A spin-6 Bose gas with collision energies 1, 0, 1, 0, 1, 5, 3: bounds for all particle numbers

N bosons of spin f = 6 share one spatial mode, so each has 13 states. With n_F the number of pairs of total spin F = 0, 2, 4, 6, 8, 10, 12,
H = n₀ + n₄ + n₈ + 5 n₁₀ + 3 n₁₂.
Bound the ground-state energy E_N for every N, and the energy per pair e = lim 2E_N/N².

Bounds are rounded outwards (lower ones down, upper ones up), and the certificate's constant and x_F terms down. Gaps and percentages come from the printed numbers.

The energy per pair is linear in the fractions x_F of pairs with each F, and any condensate bounds it from above. In one Zeeman state the x_F are squared Clebsch–Gordan coefficients, and the energies are about 3 for |6⟩, 3.957 for |5⟩, 2.827 for |4⟩, 2.259 for |3⟩, 2.235 for |2⟩, 2.044 for |1⟩ and 2.079 for |0⟩. The lowest has x = (0, 21/143, 280/2431, 420/3553, 360/2717, 16170/96577, 2376/7429). Among all superpositions of two Zeeman states, the following have the two lowest interior minima. The state √p |6⟩ + √(1 − p) |−3⟩ has at most 3 p² + 2.2587 (1 − p)² + (8868/7429) p(1 − p), which is at most 1.580 at p = 0.409. The state √p |6⟩ + √(1 − p) |−2⟩ has at most 3 p² + 2.2352 (1 − p)² + 1.7718 p(1 − p), which is at most 1.710 at p = 0.39. Varying all 13 amplitudes gives e ≤ 1.475, with x ≈ (0, 0.0106, 0.1215, 0.3144, 0.1931, 0.0396, 0.3208).

For k = 1, …, 12, the rank-k multipole's square, N + 2 Σ R_k(F) n_F with the 6j symbol R_k(F) = 13{6 6 F; 6 6 k}, isn't negative. So G_k = Σ R_k(F) x_F ≥ −1/(N − 1), which tends to 0. Minimizing over the x_F under such conditions bounds e from below. Start from e ≥ 0 at x₂ = 1, and each time impose the violated one that gains most. Only the closest runners-up are named, and bounds come from the unrounded minima.
1. G₁ = (−42 x₀ − 39 x₂ − 32 x₄ − 21 x₆ − 6 x₈ + 13 x₁₀ + 36 x₁₂)/42 is −13/14 there. Imposing G₁ ≥ 0 gives e ≥ 1.105, at x₆ = 12/19 and x₁₂ = 7/19. In its place, G₈ (which was −0.48) would give 0.248, G₅ (which was −0.11) would give 0.199 and G₃ (which was −0.60) would give no gain.
2. G₅ = (−5236 x₀ − 578 x₂ + 2320 x₄ − 903 x₆ − 930 x₈ + 1749 x₁₀ + 484 x₁₂)/5236 is −0.0749 there. Imposing G₅ ≥ 0 gives e ≥ 1.282, at x₄ = 21/187, x₆ = 104/209 and x₁₂ = 126/323. In its place, G₇ (which was −0.044) would give 1.177, G₈ (which was −0.21) would give 1.176 and G₄ (which was −0.092) would give 1.144.
3. G₄ = (47124 x₀ + 17136 x₂ − 17297 x₄ − 12600 x₆ + 16542 x₈ − 1584 x₁₀ + 9801 x₁₂)/47124 is −0.0931 there. Imposing G₄ ≥ 0 gives e ≥ 1.354, at x₂ ≈ 0.119, x₄ ≈ 0.086, x₆ ≈ 0.372 and x₁₂ ≈ 0.423. In its place, G₈ (which was −0.12) would give 1.351.
4. G₈ = (49742 x₀ − 23902 x₂ + 17461 x₄ − 16485 x₆ + 18657 x₈ + 6193 x₁₀ + 121 x₁₂)/49742 is −0.149 there. Imposing G₈ ≥ 0 gives e ≥ 1.355, at x₂ ≈ 0.006, x₄ ≈ 0.131, x₆ ≈ 0.335, x₈ ≈ 0.179 and x₁₂ ≈ 0.349.
5. G₇ = (−106590 x₀ + 36822 x₂ − 6935 x₄ − 8145 x₆ + 8145 x₈ + 29425 x₁₀ + 1089 x₁₂)/106590 is −0.015 there. Imposing G₇ ≥ 0 gives e ≥ 1.377, at x₂ ≈ 0.037, x₄ ≈ 0.125, x₆ ≈ 0.295, x₈ ≈ 0.188 and x₁₂ ≈ 0.355.
All 12 now hold. As Σ x_F = 1,
x₀ + x₄ + x₈ + 5 x₁₀ + 3 x₁₂ ≥ 1.3773 + 1.658 G₁ + 2.003 G₅ + 0.2705 G₈ + 1.485 G₇ + 4.4982 x₀ + 1.9968 x₁₀,
so for every N, 1.3773 N(N − 1) − 5.4165 N ≤ 2E_N ≤ 1.475 N(N − 1). This certificate is rounded.

Unrounded, the best condensate has, for k ≤ 8, G₁ ≈ 0, G₂ ≈ 0.10, G₃ ≈ 0.29, G₄ ≈ 0.0084, G₅ ≈ 0.0070, G₆ ≈ 0.045, G₇ ≈ 0.00070, G₈ ≈ 0.012. With its energy rounded up to 1.475, the excess of 0.0977 over 1.3773 comes from the certificate's terms (multiplier times value in the unrounded state), led by 1.9968·0.0396 for x₁₀ (81%), 2.003·0.00702 for G₅ (14%) and 0.2705·0.0115 for G₈ (3%).

Any q of the bosons have at least the q-particle ground energy, so that energy per pair also bounds e. It can be taken for the plain H, or after subtracting the best multiples of the G_k.
q | levels | e ≥, plain | e ≥, with G_k | gap | time
2 | 7 | 0.000 | 1.377 | 12% | 2 ms
3 | 25 | 0.000 | 1.377 | 12% | 0.2 s
4 | 86 | 0.664 | 1.378 | 12% | 0.5 s
6 | 676 | 0.891 | 1.396 | 9.9% | 4 s
Gaps are shares of 207/91 − 1.475, the gain over the mean pair energy. So 1.396 ≤ e ≤ 1.475, with the lower bound from the row q = 6, whose own certificate isn't printed. With the energy capped at that upper bound, the linear program proves that the optimal condensate has x₀ ≤ 0.022 and a spin per boson, √(42 G₁), of at most 1.58.

At finite N, the bounds on E_N are:
N | ≥ (same certificate) | ≥ (linear program at this N) | ≤ (diagonalization) | ≤ (condensate)
4 | −2.6 | 2.2 | 4.0 | 8.9
5 | 0.2 | 5.5 | 8.9 | 14.8
6 | 4.4 | 10.2 | 13.4 | 22.2
8 | 16.8 | 23.0 | 31.2 | 41.3
9 | 25.2 | 31.2 | 40.2 | 53.1